Weighted Anderson clusters for the spin-(½, ½, 1) Heisenberg comb with two-spin teeth

Each cell n ∈ ℤ has spins aₙ, bₙ and cₙ of lengths ½, ½ and 1 (ħ = 1), and

H = Σₙ [aₙ·aₙ₊₁ + aₙ·bₙ + bₙ·cₙ].

Bound the ground-state energy per cell, e, by sharing each coupling among its copies in a finite cluster, equally and then optimally.

Gaps and percentage ranges come from the printed, rounded bounds, and the ranges are rounded outwards (lower ends down, upper ends up).

If the translates of K add up to H, then e is at least K's lowest level. All bounds are verified and rounded outwards. On the consecutive sites a₁, b₁, c₁, a₂ (written a₁…a₂), equal shares give

K = a₁·a₂ + a₁·b₁ + b₁·c₁.

For total spin ½, with a₁ + b₁ and a₁ + b₁ + c₁ of lengths (1, 0), (0, 1) or (1, 1), the matrix is [[−3/4, 1/4, −√2/4], [1/4, −3/4, 3√2/4], [−√2/4, 3√2/4, −1/2]]. The sectors of K begin at −1.855 for total spin ½ (3 multiplets), −1.085 for 3/2 (3) and 1 for 5/2 (1). The lowest is a root of 2λ³ + 4λ² − 1. So e ≥ −1.855.

On a₁…b₂, equal shares give

K = a₁·a₂ + (1/2) (a₁·b₁ + a₂·b₂) + b₁·c₁.

The sectors of K begin at −1.788 for total spin 0 (3 multiplets), −1.8482 for 1 (6), −0.740 for 2 (4) and 1 for 3 (1). So e ≥ −1.849.

The lowest multiplet has ⟨a₁·b₁⟩ = −0.14 and ⟨a₂·b₂⟩ = −0.29. To first order, moving part of a positive coupling to a copy with a higher mean raises the level. Optimizing and rounding gives

K = a₁·a₂ + 0.75 a₁·b₁ + 0.25 a₂·b₂ + b₁·c₁.

The sectors of K begin at −1.791 for total spin 0, −1.8304 for 1, −0.901 for 2 and 1 for 3. So e ≥ −1.831.

Matrix-product states of bond dimension χ give e ≤ −1.449 (χ = 2), −1.578 (χ = 4), −1.584 (χ = 8), −1.585 (χ = 16) and −1.586 (χ = 32 to 48). For 10 of the 20 clusters tried, picked by their results, the table has the lower bound with equal shares, that level's total spin, and the bound with optimized shares. A gap is the distance to −1.586 as a fraction of |e| ≈ 1.586.

cluster | spins | states | equal shares | total spin | gap | optimized | gap | time
a₁…a₂ | 4 | 24 | −1.855 | ½ | 17% | −1.855 | 17% | 0.01 s
a₁…b₂ | 5 | 48 | −1.849 | 1 | 17% | −1.831 | 15% | 0.01 s
a₁…c₂ | 6 | 144 | −1.831 | 0 | 15% | −1.831 | 15% | 0.01 s
a₁…a₃ | 7 | 288 | −1.669 | ½ | 5.2% | −1.661 | 4.7% | 0.05 s
a₁…b₃ | 8 | 576 | −1.754 | 0 | 11% | −1.661 | 4.7% | 0.07 s
b₁…c₃ | 8 | 864 | −1.844 | ½ | 16% | −1.831 | 15% | 0.05 s
c₁…a₄ | 8 | 864 | −1.669 | degenerate | 5.2% | −1.661 | 4.7% | 0.05 s
a₁…c₃ | 9 | 1728 | −1.655 | 1 | 4.4% | −1.650 | 4.0% | 0.1 s
a₁…a₄ | 10 | 3456 | −1.661 | ½ | 4.7% | −1.632 | 2.9% | 0.3 s
a₁…b₄ | 11 | 6912 | −1.690 | 1 | 6.6% | −1.630 | 2.8% | 0.9 s

So −1.630 ≤ e ≤ −1.586. The lower bound comes from the row a₁…b₄, whose shares are listed below. The cluster b₁…c₃, which cuts a₁·a₂, a₁·b₁ on the left and a₃·a₄ on the right, leaves an optimized gap of 0.245, which is 3.3 times the 0.075 of c₁…a₄, which cuts a₁·a₂, b₁·c₁ on the left and a₄·a₅, a₄·b₄ on the right. On a₁…c₃ optimizing gains 0.005. With the rest kept equal, reweighting aₙ·aₙ₊₁ alone recovers under 0.1% of the unrounded gain; aₙ·bₙ alone, 91%; bₙ·cₙ alone, 98% (separate gains need not add up).

On a₁…b₄, the rounded shares below, listed from left to right, prove e ≥ −1.630. At the optimum, some state of the lowest level gives all copies of a term one mean. The means are uncertified.

term | copies' means at equal shares | new shares | common mean at the optimum | trial state
aₙ·aₙ₊₁ | −0.53, −0.37, −0.41 | 0.29, 0.48, 0.23 | −0.436 | −0.389
aₙ·bₙ | −0.23, −0.20, −0.21, −0.55 | 0.18, 0.4, 0.39, 0.03 | −0.255 | −0.265
bₙ·cₙ | −0.95, −0.97, −0.96 | 0.22, 0.38, 0.4 | −0.938 | −0.933

The classical energy is −1, so fluctuations deepen it by 58.6 to 63.0%. Linear spin-wave theory gives −1.5417, above [−1.630, −1.586].

With coupling J on bₙ·cₙ, the cluster a₁…b₂ has these rounded best shares. The upper bounds use χ ≤ 16.

J | equal-share bound | shares of aₙ·bₙ | e ≥ | e ≤
0.25 | −1.134 | 0.6, 0.4 | −1.131 | −0.951
0.5 | −1.363 | 0.7, 0.3 | −1.355 | −1.139
1.5 | −2.342 | 0.75, 0.25 | −2.318 | −2.061
2 | −2.839 | 0.75, 0.25 | −2.811 | −2.547